Three electrons in a quartic double well, in one dimension

Three electrons (ħ = m = 1) move in the continuum on the whole line, in the potential v(x) = 0.25x⁴ − x² + 0.1x. They have the softened Coulomb repulsion w(r) = 1/√(r² + 1). E is the lowest doublet, and E′ the lowest quartet.

Bounds, including those on v, orbital energies and Onsager's cost, are rounded outwards (lower ones down, upper ones up); a tiny safety margin can shift even round values. Tabulated gaps and the percentage recovered come from the printed numbers.

Cutting the line at ±4 with Neumann conditions can only lower E, and v ≥ 47.599 outside. With one, two or three electrons out there, their repulsion dropped and the rest bounded as below, the energy is at least −0.015 + 47.599 = 47.584, −0.332 + 2 × 47.599 = 94.866 or 3 × 47.599 = 142.797. So a lower bound for |x| < 4 holds on the whole line, up to 47.584.

Inside the cuts, orbitals 1 to 4 have energies of at least −0.332, 0.071, 1.225, 2.460. Dropping w gives E ≥ −2 × 0.332 + 0.071 = −0.593.

Onsager: w is positive definite, so the three electrons with countercharges 1, 0.8 and 1.1 at −1.5, −0.5 and 1.25 have energy ≥ 0, self-terms included. In place of their repulsion, v gains w(|x + 1.5|) + 0.8w(|x + 0.5|) + 1.1w(|x − 1.25|), at a cost of ½(3 + 1² + 0.8² + 1.1²)w(0) + 0.8w(1) + 0.88w(1.75) + 1.1w(2.75) ≤ 4.304. The new levels inside the cuts give E ≥ 2 × 1.596 + 1.889 − 4.304 = 0.777, recovering 80% of w's effect (about 1.71).

A preliminary trial state gives E ≤ 1.12. Bazley's inequality w ≥ P[P(w + c)⁻¹P]⁻¹P − c holds for any projection P and shift c > 0. If P keeps the orbital products with energy under the cutoff 1.12 + 3c, all others stay at or above 1.12, and a finite matrix gives the bound. Projected singly, the pairs in the orbitals (1,1,2), even or odd under exchange, would trade means for harmonic means:
pair | number | ⟨w⟩ | 1/⟨1/(w + 0.7)⟩ − 0.7
(1,1) even | 1 | 0.716 | 0.679
(1,2) odd | 1.5 | 0.589 − 0.144 ≈ 0.445 | 0.429
(1,2) even | 0.5 | 0.589 + 0.144 ≈ 0.733 | 0.694
First order is about −0.593 + 0.716 + 1.5 × 0.445 + 0.5 × 0.733 ≈ 1.157. The cutoff 3.22 keeps twelve doublets and gives 1.114. The best trial state's main configurations in the first eight orbitals have these uncertified weights.
orbitals | energy | in that matrix's lowest state | in the best trial state
(1,1,2) | −2 × 0.332 + 0.071 = −0.593 | 0.9791 | 0.9783
(1,2,3) | −0.332 + 0.071 + 1.225 = 0.964 | 0.0120 | 0.0121
(1,1,3) | −2 × 0.332 + 1.225 = 0.561 | 0.0057 | 0.0058
(1,1,4) | −2 × 0.332 + 2.460 = 1.796 | 0.0021 | 0.0022
(2,3,3) | 0.071 + 2 × 1.225 = 2.521 | 0.0004 | 0.0005
(2,2,3) | 2 × 0.071 + 1.225 = 1.367 | 0.0002 | 0.0002
(1,2,2) | −0.332 + 2 × 0.071 = −0.190 | 0.0003 | 0.0002
all others | – | 0.0002 | 0.0007

Rayleigh–Ritz with walls at ±4 gives upper bounds, and gaps are relative to w's effect, 1.71.
c | cutoff | Neumann states | lower | upper | gap | time
0.7 | 3.22 | 12 | 1.1143 | 1.1214 | 0.42% | 40 ms
1.5 | 5.62 | 30 | 1.11862 | 1.11947 | 0.050% | 60 ms
3 | 10.12 | 75 | 1.119178 | 1.119248 | 0.0041% | 50 ms
7 | 22.12 | 305 | 1.1192256 | 1.1192299 | 0.00025% | 0.13 s
At the fixed cutoff 10.12, c = 0.15 gives 1.118928, c = 1.5 gives 1.119132, c = 3 gives 1.119178 and c = 3.3 gives only the omitted states' 10.12 − 3 × 3.3 = 0.22. Altogether 1.1192256 ≤ E ≤ 1.1192299. Even without w, the enclosures of the orbital energies would leave a gap of 2.8×10⁻⁶.

The same method encloses the other state.
state | bound without w (inside the cuts) | main orbitals and weight | lower | upper | minus E
lowest quartet | 0.964 | (1,2,3), 99% | 2.480603 | 2.480620 | [1.3613731, 1.3613944]

Other repulsions give:
w | E | E′ − E
0.1/√(r² + 1) | [−0.41609, −0.41608] | [1.53515, 1.53517]
0.25/√(r² + 1) | [−0.15590, −0.15588] | [1.50387, 1.50390]
0.5/√(r² + 1) | [0.27371, 0.27372] | [1.45400, 1.45402]
1.5/√(r² + 1) | [1.94881, 1.94882] | [1.27632, 1.27634]